Onsager's bound for 56 ions in a round harmonic trap

56 classical point ions move in three dimensions: 20 of kind A (charge q = 3, stiffness s = 1), 30 of kind B (charge q = 1, stiffness s = 2) and 6 of kind C (charge q = 1, stiffness s = 6). A pair at distance r has the energy qq′/r, and the trap gives each particle qsρ²/2, where ρ is its distance from the centre. Enclose the lowest energy E₀.

Bounds are rounded outwards (lower ones down, upper ones up). Percentage gaps come from the printed bounds.

Onsager's idea is to smear each charge over a ball of radius a. By Newton's theorem that can only lower the repulsions, and it adds the self-energy 3q²/(5a). The result is a charged fluid, whose energy is convex in its density, so it can't lie below the fluid's equilibrium.

The fluid. A layer that encloses the charge y balances at ρ³ = y/s, and adds (3/2)(sy²)^(1/3) per unit charge, whose integral is 0.9(sy⁵)^(1/3). Stiffer kinds lie inside, with empty gaps between them.
kind | y | ρ | energy
C | 0 to 6 | 0 to 1 | 32.40
B | 6 to 36 | 1.442 to 2.621 | 422.60
A | 36 to 96 | 3.302 to 4.579 | 1458.21
The total is 1913.21.

Smearing also raises a particle's trap energy by (3/10)qsa². The two costs are least at a³ = q/s, when the ball has the fluid's density, and then total 0.9q²/a. The table uses the unrounded a.
kind | a | cost each | cost in all
A | 1.4422 | 5.61623 | 112.32
B | 0.7937 | 1.13393 | 34.02
C | 0.5503 | 1.63541 | 9.81
Subtracting 156.15 gives E₀ ≥ 1757.0.

The best of 300 numerical descents gives 1757.0 ≤ E₀ ≤ 1770.2. Its particles lie at these ρ:
kind | fluid | crystal | 2a | median distance to the nearest particle of any kind
A | 3.30–4.58 | 20 at 3.88 | 2.88 | 2.14
B | 1.44–2.62 | 30 at 2.05–2.13 | 1.59 | 1.30
C | 0.00–1.00 | 6 at 0.65 | 1.10 | 0.92

Overlapping balls account for 0.7% of the gap (uncertified, from unrounded values): 52 AB pairs within 2.24, the closest at 2.08 (under 0.1%); 72 BB pairs within 1.59, the closest at 1.27 (0.5%) and 12 CC pairs within 1.10, the closest at 0.92 (0.2%). The rest is the smeared crystal's energy above the fluid's. Relative to the correlation energy, 143.0, by which the crystal undercuts the 1913.21 of the fluid, the gap is 9.2%. Other shapes, each at its best size, do no better:
smearing | lower bound | gap
hollow spheres | 1749.2 | 15%
Gaussian clouds | 1751.7 | 13%
balls of one radius, 1.115 | 1738.7 | 22%

By the virial theorem the trap holds a third of E₀, so in any ground state its energy is between 585.6 and 590.1.